Random springs in a harmonic square lattice: the zero-point energy

Atoms of mass 1 on the infinite square lattice have one displacement x each. A site has 4 neighbours. A bond costs ½K(x_i − x_j)², with K = 1. Independently, with probability 1/5, each bond has its stiffness multiplied by 4.
Bound the quantum ground-state energy per atom, e, with ħ = 1.

Bounds and ranges, including those in percent, are rounded outwards (lower ends down, upper ends up). Gaps and other percentages come from the printed bounds.

Let ξ = 1 or 4 be the factor on a bond's stiffness, so that ξ_k = ⟨ξᵏ⟩ = 1.6, 4, 13.6, 52, 205.6. With D the force-constant matrix in mass-weighted coordinates, e = ½ tr √D per atom. This is 0.95806 to 0.95810 if every ξ = 1, and 1.91613 to 1.91620 if every ξ = 4. It is jointly concave in the ξ's and, as a trace norm, jointly convex in their square roots. By Jensen's inequality, the uniform crystal with ξ = 1.6 gives e ≤ 1.2120, and that with ξ = 1.44 = ⟨√ξ⟩² gives e ≥ 1.1496. The latter is also the energy of two pure domains, up to rounding.

At most μ₀ = 1 mode per atom can have ω > 0. The moments μ_k = tr Dᵏ per atom are sums over closed walks on the springs. Staying on one has the weight K(1/m_i + 1/m_j), and stepping to another at the same atom ±K/m. Using one bond j times brings a factor ξ_j:
μ₁ = 4ξ₁ = 6.4
μ₂ = 8ξ₂ + 12ξ₁² = 62.72
μ₃ = 16ξ₃ + 72ξ₁ξ₂ + 24ξ₁³ = 776.704
μ₄ = 32ξ₄ + 192ξ₁ξ₃ + 108ξ₂² + 312ξ₁²ξ₂ + 32ξ₁⁴ = 10974.5152
μ₅ = 64ξ₅ + 480ξ₁ξ₄ + 600ξ₂ξ₃ + 1080ξ₁²ξ₃ + 1200ξ₁ξ₂² + 800ξ₁³ξ₂ + 80ξ₁⁵ = 168001.7408

Now 2e sums ω over the modes, and μ_k sums ω²ᵏ. By Hölder's inequality, e ≤ ½√(μ₀μ₁) ≤ 1.2650 and e ≥ ½√(μ₁³/μ₂) ≥ 1.0222. Polynomials that are nonnegative for ω ≥ 0 and have no odd power beyond ω, summed over the modes, do better:
(ω − 2)²(ω − 3.5)²(ω² + 11ω + 37.25) = ω⁶ − 39.5ω⁴ + 850.3125ω² − 2329.25ω + 1825.25 ≥ 0, so 4658.5e ≤ 1825.25μ₀ + 850.3125μ₁ − 39.5μ₂ + μ₃, or e ≤ 1.1950.
ω(ω − 2)²(ω − 4)²(11ω³ + 132ω² + 556ω + 864) = 11ω⁸ − 456ω⁶ + 6576ω⁴ − 47360ω² + 55296ω ≥ 0, so 110592e ≥ 47360μ₁ − 6576μ₂ + 456μ₃ − 11μ₄, or e ≥ 1.1222.

Such polynomials with n double roots need the moments up to μ_2n, and the best roots are Gauss nodes. The moments are exact, from an expansion in the fluctuations of ξ with the listed number of terms.
n | μ_2n/μ_(2n−1) | terms | e ≥ | e ≤ | gap/upper bound | seconds from n − 1 to n
2 | 14.1 | 111 | 1.134 | 1.194 | 5.0% | 0.002
3 | 16.2 | 819 | 1.1585 | 1.1839 | 2.1% | 0.003
4 | 17.4 | 5708 | 1.1666 | 1.1802 | 1.2% | 0.01
5 | 18.3 | 38428 | 1.1709 | 1.1787 | 0.66% | 0.08
6 | 19.1 | 253320 | 1.1729 | 1.1780 | 0.43% | 0.7
7 | 19.6 | 1647180 | 1.1742 | 1.1776 | 0.29% | 6
In all, 1.1742 ≤ e ≤ 1.1776.

The random mixture lies 2.1% to 2.5% above two pure domains. At other probabilities, with n = 6:
probability | μ₁ | μ₂ | e ≥ | e ≤ | excess over domains
0.1 | 5.2 | 40.28 | 1.0655 | 1.0702 | 1.0% to 1.6%
0.25 | 7 | 74.75 | 1.2255 | 1.2306 | 2.3% to 2.8%
0.5 | 10 | 143 | 1.4758 | 1.4804 | 2.6% to 3.1%
0.75 | 13 | 224.75 | 1.7048 | 1.7086 | 1.6% to 2.0%
0.9 | 14.8 | 280.28 | 1.8325 | 1.8359 | 0.6% to 0.9%